A relativistic kinetic energy with a quartic potential in two dimensions

(a) A particle in two dimensions has H = √(p² + M²) + V with M = 1/2 and V = r⁴/4 (ħ = c = 1). Enclose its lowest energy E₀ with angular momentum ℓ = 1.
(b) As in (a), with ℓ = 2.

Bounds are rounded outwards (lower ones down, upper ones up). Gaps and percentages come from the rounded numbers as printed.

(a) Writing ψ = re^(iθ)f(r) makes f a radial function in 4 dimensions, on which |p| acts as it does there. As e^(−t|p|) preserves positivity, Barta's |p| ≥ (|p|φ)/φ holds for φ > 0. On the Poisson kernel b(b² + r²)^(−5/2), and on its integral over b, |p| acts as −∂/∂b. By Cauchy–Schwarz, √(p² + M²) ≥ k|p| + M√(1 − k²) for 0 ≤ k ≤ 1.

φ = (1 + r²)^(−3/2) gives |p| ≥ 3/(1 + r²). With k = 12/13 and U = V + (12/13)(3/(1 + r²)),
  (r² + 1)(U − 77/48) = r⁶/4 + r⁴/4 − 77r²/48 + 727/624 = (r² − 7/6)²(r²/4 + 5/6) + 173/5616 ≥ 0
so E₀ ≥ 77/48 + 5/26 = 1121/624 > 1.79.

φ = (9/4 + r²)^(−5/2) gives |p| ≥ (6 − 2r²/3)/(9/4 + r²). With k = 24/25 and U = V + (24/25)((6 − 2r²/3)/(9/4 + r²)),
  (4r² + 9)(U − 9/5) = r⁶ + 9r⁴/4 − 244r²/25 + 171/25 = r²(r² − 1)² + (17/4)(r² − 538/425)² + 314/10625 ≥ 0
so E₀ ≥ 9/5 + 7/50 = 97/50 = 1.94.

Upper bound. The state f = e^(−a²r²/2) has ⟨H⟩ ≤ √(2a² + 1/4) + 3/(2a⁴), by concavity of the root. That is least near a = 1.34, and a = 4/3 gives E₀ ≤ √137/6 + 243/512 < 2.43.

So 1.94 ≤ E₀ ≤ 2.43, a gap of 27% of the height above M + min V (1.82). Numerically (uncertified) E₀ ≈ 2.318. On the same scale the lower bounds 1.79 and 1.94 miss it by 29% and 21%, and the upper by 6.2%.

(b) Writing ψ = r²e^(2iθ)f(r) makes f a radial function in 6 dimensions, on which |p| acts as it does there. On the Poisson kernel b(b² + r²)^(−7/2), and on its integral over b, |p| acts as −∂/∂b.

φ = (1 + r²)^(−5/2) gives |p| ≥ 5/(1 + r²). With k = 24/25 and U = V + (24/25)(5/(1 + r²)),
  (r² + 1)(U − 39/16) = r⁶/4 + r⁴/4 − 39r²/16 + 189/80 = (r² − 3/2)²(r²/4 + 1) + 9/80 ≥ 0
so E₀ ≥ 39/16 + 7/50 = 1031/400 > 2.57.

φ = (9/4 + r²)^(−7/2) gives |p| ≥ (9 − 2r²/3)/(9/4 + r²). With k = 24/25 and U = V + (24/25)((9 − 2r²/3)/(9/4 + r²)),
  (4r² + 9)(U − 13/5) = r⁶ + 9r⁴/4 − 324r²/25 + 279/25 = (r² − 3/2)²(r² + 3351/700) + (81/175)(r² − 11/12)² ≥ 0
so E₀ ≥ 13/5 + 7/50 = 137/50 = 2.74.

Upper bound. The state f = e^(−a²r²/2) has ⟨H⟩ ≤ √(3a² + 1/4) + 3/a⁴, by concavity of the root. That is least near a = 1.48, and a = 3/2 gives E₀ ≤ √7 + 16/27 < 3.24.

So 2.74 ≤ E₀ ≤ 3.24, a gap of 19% of the height above M + min V (2.63). Numerically (uncertified) E₀ ≈ 3.133. On the same scale the lower bounds 2.57 and 2.74 miss it by 21% and 15%, and the upper by 4.1%.